Stretching zero-point energy of FCCCN

Consider the 4 bonds of FCCCN, leaving out all other motion: 1 is C–F (1.267 Å, a = 2.16 Å⁻¹); 2 is C–C (1.210 Å, a = 1.87 Å⁻¹); 3 is C–C (1.376 Å, a = 1.83 Å⁻¹); 4 is C–N (1.164 Å, a = 2.17 Å⁻¹). With Δrᵢ a bond's extension and aᵢ its Morse parameter, let xᵢ = aᵢΔrᵢ ∈ ℝ, pᵢ = −i∂/∂xᵢ and yᵢ = 1 − exp(−xᵢ). Wilson's kinetic matrix and B3LYP/def2-SVP force constants, rounded and without couplings under 0.4%, give symmetric matrices g and f. In cm⁻¹, H = p·gp + y·fy, with

p·gp = 10.69p₁² + 9.825p₂² + 9.409p₃² + 12.28p₄² − 11.35p₁p₂ − 9.615p₂p₃ − 11.16p₃p₄,
y·fy = 50910y₁² + 124200y₂² + 58510y₃² + 102700y₄² + 3162y₁y₂ − 595.8y₁y₃ + 786.9y₁y₄ + 9209y₂y₃ − 4870y₂y₄ + 7765y₃y₄.

Bound its lowest eigenvalue E. All claims are about this model, not about experiment.

Bounds, including any figure marked "at least", are rounded outwards (lower ones down, upper ones up); within lower bounds, ε and d·η/2 are rounded up. The percentages below come from the printed numbers.

Uncoupled, each bond would be a Morse oscillator with energy √(gᵢᵢfᵢᵢ) − gᵢᵢ/4, in all 735.046 + 1102.200 + 739.618 + 1119.942 = 3696.806. Since |2gᵢⱼpᵢpⱼ| ≤ ε(gᵢᵢpᵢ² + gⱼⱼpⱼ²) for ε = |gᵢⱼ|/√(gᵢᵢgⱼⱼ), and likewise for f, paying for the cross terms leaves the shares (0.446, −0.055, −0.021, 0.48) of the gᵢᵢ and (0.968, 0.903, 0.888, 0.921) of the fᵢᵢ. With a share that is negative, this way of separating the bonds gives no useful bound.

Completing a square with any vector field F(x) gives p·gp ≥ div F − F·g⁻¹F. Take F = N(y − η) for a matrix N with diagonal d, so that div F = Σdᵢ(1 − yᵢ), and put η = f⁻¹d/2. What remains is a quadratic form, and

E ≥ tr N − d·η/2 whenever f − Nᵀg⁻¹N ⪰ 0.

For N = diag(348.3, 392.5, 213.2, 668) that matrix has the pivots 29700, 66800, 38400, 19.9, and E ≥ 1622 − 2.13. The choice N = √(gf) makes the matrix vanish. Its trace is half the sum of the harmonic frequencies 704.9, 1347.2, 2333.1, 2475.3, which before their rounding is at least 3430.27. It has d = (680.32, 1031.99, 629.78, 1088.20) and η = (0.00655, 0.00400, 0.00476, 0.00519), whose unrounded values give d·η/2 ≤ 8.61.

From above, take the product of exp(−bᵢ(1 − mᵢ)xᵢ + bᵢyᵢ), with b = (69.01, 112.4, 78.86, 91.45) and means ⟨y⟩ = m = (0.00711, 0.00425, 0.00569, 0.00533). Its energy is 1843.45 (kinetic) + 1843.76 (variances) + 10.08 (m·fm). Ritz's method multiplies it by polynomials in y. Each distance below is to the best opposite bound, 3421.66 or 3422.29, relative to the anharmonic correction 8.61.

method | bound | distance | time
N diagonal | ≥ 1619.87 | 20900% | 20 ms
N on bonds that meet (10 entries) | ≥ 3251.9 | 1980% | 30 ms
N full (16 entries) | ≥ 3421.66 | 7.3% | 7 ms
degree 0 (1 function) | ≤ 3697.3 | 3200% | 20 ms
degree 2 (15 functions) | ≤ 3472.1 | 586% | 20 ms
degree 4 (70 functions) | ≤ 3433.6 | 139% | 30 ms
degree 6 (210 functions) | ≤ 3425.1 | 40% | 40 ms
degree 8 (495 functions) | ≤ 3423.1 | 17% | 40 ms
degree 12 (1820 functions) | ≤ 3422.33 | 7.8% | 80 ms
degree 16 (4845 functions) | ≤ 3422.29 | 7.3% | 200 ms

So 3421.66 ≤ E ≤ 3422.29 for FCCCN, and the uncoupled value is too high by at least 270.

Forcing some entries of N to zero, and maximizing its trace again, shows what the 5 kinds of pair with the largest |NᵢⱼNⱼᵢ| are worth; the loss is the fall in the lower bound. Couplings are relative to the geometric mean of the diagonal, and the correlation of the y's is the Ritz state's.

pairs | bonds | in g | in f | correlation | loss
(1,2) | C–F, C–C | −0.554 | 0.020 | −0.327 | 510
(2,3) | C–C, C–C | −0.500 | 0.054 | −0.336 | 420
(3,4) | C–C, C–N | −0.519 | 0.050 | −0.324 | 430
(1,3) | C–F, C–C | 0 | −0.005 | −0.072 | 64
(2,4) | C–C, C–N | 0 | −0.022 | −0.010 | 40

Gaps and ratios use the printed bounds unless stated. Intermediate decimals and uncertified values are each rounded from full precision. The final lower bound is that of the full N, kept to eight decimals.